Closed-walk bounds for the Γ-matrix Kitaev model on a five-coordinated tetragonal net, K = (3, 3, 1)

Spins 3/2, each with five anticommuting Hermitian matrices Γ that square to 1, sit on an infinite five-coordinated tetragonal net. Its 3D cell has eight sites (A1 to A8), and A6(−1,0,0) is A6 shifted by (−1,0,0) cells. Each cell's 20 bonds form three symmetry classes:
class 1, K₁ = 3: A1–A5, A2–A6(−1,0,0), A3–A7(0,−1,0), A4–A8 (making dimers)
class 2, K₂ = 3: A1–A2, A1–A2(0,1,0), A3–A4, A3–A4(1,0,0), A5–A6, A5–A6(0,1,0), A7–A8, A7–A8(1,0,0) (making chains)
class 3, K₃ = 1: A1–A4(0,1,−1), A1–A8(0,0,−1), A2–A3, A2–A7, A3–A6, A4–A5(−1,−1,1), A5–A8(1,0,−1), A6–A7 (making squares)
A site uses a different Γ for each of its bonds in H = Σ K ΓᵢΓⱼ. Bound the ground-state energy per site, e, without assuming a flux sector.

Bounds are rounded outwards (lower ones down, upper ones up), and any percentage after “over” down. Gaps come from the printed bounds.

Kitaev's mapping turns H into free Majorana fermions with conserved bond signs uᵢⱼ = −uⱼᵢ = ±1. For the best signs, e = −⟨|ε|⟩/2, averaged over the eigenvalues ε of Mᵢⱼ = iKuᵢⱼ. Row sums show |ε| ≤ 11. The moments μₙ = ⟨εⁿ⟩ count closed walks, and odd loops cancel against their reverses. Let w₁, w₂, w₃ be the mean product of iu around these loops, from −1 (π flux) to 1:
w₁: A2–A3–A6–A7, two squares a cell
w₂: A3–A4–A8–A7–A8(1,0,0)–A4(1,0,0), four hexagons a cell
w₃: A1–A5–A6–A7–A3(0,1,0)–A2(0,1,0), eight hexagons a cell
With ΣK² = 29 at A1,
  μ₂ = 29
  μ₄ = 1437 + 2w₁
  μ₆ = 83693 + 336w₁ + 4374w₂ + 972w₃
  μ₈ = 5290047 + 40448w₁ + 699840w₂ + 176256w₃ + 138996v
where −1 ≤ v ≤ 1 averages the 218 further loops a cell that 8 steps can trace.

Cauchy–Schwarz gives e ≥ −√μ₂/2 ≥ −2.6926. An even polynomial that touches t = |ε| from above at 4 and 8 uses more:
  180224 + 19200t² − 192t⁴ + t⁶ − 110592t = (t − 4)²(t − 8)²(176 + 24t + t²) ≥ 0.
Averaging gives 110592⟨|ε|⟩ ≤ 544813 − 48w₁ + 4374w₂ + 972w₃, which is at most 550207, at w₁ = −1, w₂ = 1 and w₃ = 1. So e ≥ −550207/221184 > −2.4876.

For a trial sector, take u = 1 along each bond as listed, but −1 on A1–A2(0,1,0) and A5–A6, repeated in every cell. Then w₁ = −1, w₂ = 1 and w₃ = 1, and this sector has μ₄ = 1435 and μ₆ = 88703. Hölder's inequality gives e ≤ −√(μ₂³/μ₄)/2 ≤ −2.0612, and polynomials under |ε| of degree 8 and 32 give −2.3270 and −2.4364. An uncertified band sum is −2.4409.

Any even polynomial above |ε| on [0, 11] bounds e from below once every loop is given its worst flux. A linear program picks one of each degree, and Sturm's theorem checks it. The last two columns describe the uncertified optimum, and like the gap they use the loop relations.
degree | loop types | e ≥ | with loop relations | relative gap to −2.4364 | touches at t | w₁, w₂, w₃
2 | 0 | −2.6926 | −2.6926 | 11% | 5.4 | –
4 | 1 | −2.5790 | −2.5790 | 5.9% | 4.7, 11.0 | −1
6 | 3 | −2.4849 | −2.4849 | 2.0% | 3.6, 8.1 | −1, 1, 1
8 | 25 | −2.4771 | −2.4741 | 1.5% | 3.4, 7.8, 11.0 | −1, 1, 1
10 | 104 | −2.4684 | −2.4567 | 0.83% | 2.9, 6.1, 8.7 | −1, 1, 1
The 882 loop relations at degree 10 are among the linear inequalities that follow when two loops' signs fix that of a third.

The best lower bound is the table's entry for degree 10 with loop relations, from a separate polynomial that isn't printed. So −2.4567 ≤ e ≤ −2.4364. At degree 10 with the loop relations, w₂ ≤ 0.37 would force e ≥ −2.4361, so over 68% of those hexagons have zero flux. The 0.0203 between the bounds is too wide for this energy argument to fix the sign of w₁ or w₃.